The scattering parameter of the finite-range potential r³(1 − r) in two dimensions, |m| = 1, bounded by its Born series

In the continuum in two dimensions, H = −∇² + g v(r) (ħ = 1, mass ½), with v(r) = r³(1 − r) for r < 1 and v = 0 beyond. At zero energy and |m| = 1 the radial function R approaches r − a/r. How tightly do N Born terms confine a at g = 250 and g = −60, and what changes with |m| = 2?

Bounds are rounded outwards (lower ones down, upper ones up), as is the limit on the eigenvalues x, but coefficients in formulas go to the nearest. Percentages, except shares of μ, come from the printed numbers.

Expand R/r = Σ(−g)ⁿfₙ from the free solution f₀ = 1. Later orders are bounded and solve −fₙ₊₁″ − 3fₙ₊₁′/r = v fₙ with fₙ₊₁′(1) = −2fₙ₊₁(1). Then a = m₀g − m₁g² + m₂g³ − …, with mₙ = fₙ₊₁(1).

v f₀ = r³ − r⁴
f₁ = 1/60 − r⁵/35 + r⁶/48
m₀ = 1/112 ≈ 0.008928571
v f₁ = r³/60 − r⁴/60 − r⁸/35 + 83r⁹/1680 − r¹⁰/48
f₂ = 503/2217600 − r⁵/2100 + r⁶/2880 + r¹⁰/4200 − 83r¹¹/240240 + r¹²/8064
m₁ = 1/8736 ≈ 0.0001144689
m₂ = 85327/56886036480, m₃ ≈ 1.970062×10⁻⁸, m₄ ≈ 2.588204×10⁻¹⁰, m₅ ≈ 3.400415×10⁻¹²

These are moments of a positive measure μ on the eigenvalues x of the Birman–Schwinger kernel K = √v (−∇²)⁻¹ √v, and a = ∫ g dμ/(1 + gx). Here Tr K = 1/60 ≈ 0.016667 and Tr K² = 13/73920 ≈ 0.00017587, which exceeds each x², so 0 < x < 1/75. For g > −75, Jensen's inequality for dμ shows that (g/112)/(1 + g/78) is below a for repulsion and above it for attraction. For x dμ it gives a ≤ g/112 − (g²/8736)/(1 + 85327g/6511680). For (1 − 75x)dμ, whose mean is (m₁ − 75m₂)/(m₀ − 75m₁) = 7477/1302336, it gives a ≥ (1938g/3213431)/(1 + 7477g/1302336) + 0.00832548g/(1 + g/75). With m₀m₂ − m₁² ≈ 2.8941×10⁻¹⁰, m₀m₃ − m₁m₂ ≈ 4.1992×10⁻¹² and m₁m₃ − m₂² ≈ 5.2156×10⁻¹⁵, the two-point Gauss rule sharpens the first formula to (g/112 + 0.0000150789g²)/(1 + 0.0145093g + 0.0000180213g²). Decimals are shown rounded, while these formulas, the Born sums and the bounds use unrounded ones. The tables use such rules for N moments, fixing nodes at the ends of the range as needed (Radau, Lobatto), and gaps are relative to a as found by direct integration.

At g = 250 the series diverges, its radius being below m₀/m₁ ≈ 78.00:
N | Born sum | lower | upper | gap
1 | 2.232 | 0.515 | 2.24 | 313%
2 | −4.922 | 0.530 | 0.582 | 9.4%
3 | 18.51 | 0.5422 | 0.5590 | 3.0%
4 | −58.44 | 0.55174 | 0.5565 | 0.86%
5 | 194.3 | 0.55180 | 0.551994 | 0.035%
6 | −635.9 | 0.55196836 | 0.551988 | 0.0036%
Direct integration (uncertified) gives 0.55196900, so the upper bound has 95% of the slack at N = 4. The hard sphere's a ≤ 1 beats the upper bound up to N = 1.

At g = −60 the sector has no bound state, since 60 < 75:
N | Born sum | lower | upper | gap
1 | −0.5357 | −2.68 | −0.53 | 87%
2 | −0.9478 | −2.60 | −2.32 | 11%
3 | −1.272 | −2.553 | −2.463 | 3.6%
4 | −1.527 | −2.507 | −2.47756 | 1.2%
5 | −1.728 | −2.47845 | −2.4777451 | 0.028%
6 | −1.887 | −2.477772 | −2.477750529 | 0.00087%
Direct integration (uncertified) gives −2.477750570, so the four-term sum misses by 38% and the Gauss rule by 0.0077%.

With |m| = 2, R approaches r² − a/r², R/r² = Σ(−g)ⁿfₙ, f₀ = 1 and −fₙ₊₁″ − 5fₙ₊₁′/r = v fₙ with fₙ₊₁′(1) = −4fₙ₊₁(1):
v f₀ = r³ − r⁴
f₁ = 1/120 − r⁵/45 + r⁶/60
m₀ = 1/360 ≈ 0.002777778
v f₁ = r³/120 − r⁴/120 − r⁸/45 + 7r⁹/180 − r¹⁰/60
f₂ = 1/19800 − r⁵/5400 + r⁶/7200 + r¹⁰/6300 − 7r¹¹/29700 + r¹²/11520
m₁ = 17/1209600 ≈ 0.00001405423
m₂ = 1147/15168384000, m₃ ≈ 4.112998×10⁻¹⁰
Now Tr K = 1/120 ≈ 0.0083333 and Tr K² = 1/31680 ≈ 0.000031566, so 0 < x < 1/177. For g > −177, 0.000490669g/(1 + 1129g/489060) + 0.00228711g/(1 + g/177) ≤ a ≤ g/360 − (17g²/1209600)/(1 + 1147g/213180). At g = 250 that is 0.3147 ≤ a ≤ 0.3199, around the integrated 0.317415, a gap of 1.6% instead of 3.0%. The Gauss rule (g/360 + 3.62817×10⁻⁶ g²)/(1 + 0.00636567g + 4.98483×10⁻⁶ g²) gives a ≥ 0.317332. Numerically, the largest x is 1/183.3 instead of 1/76.11, and its share of μ 91% instead of 97%.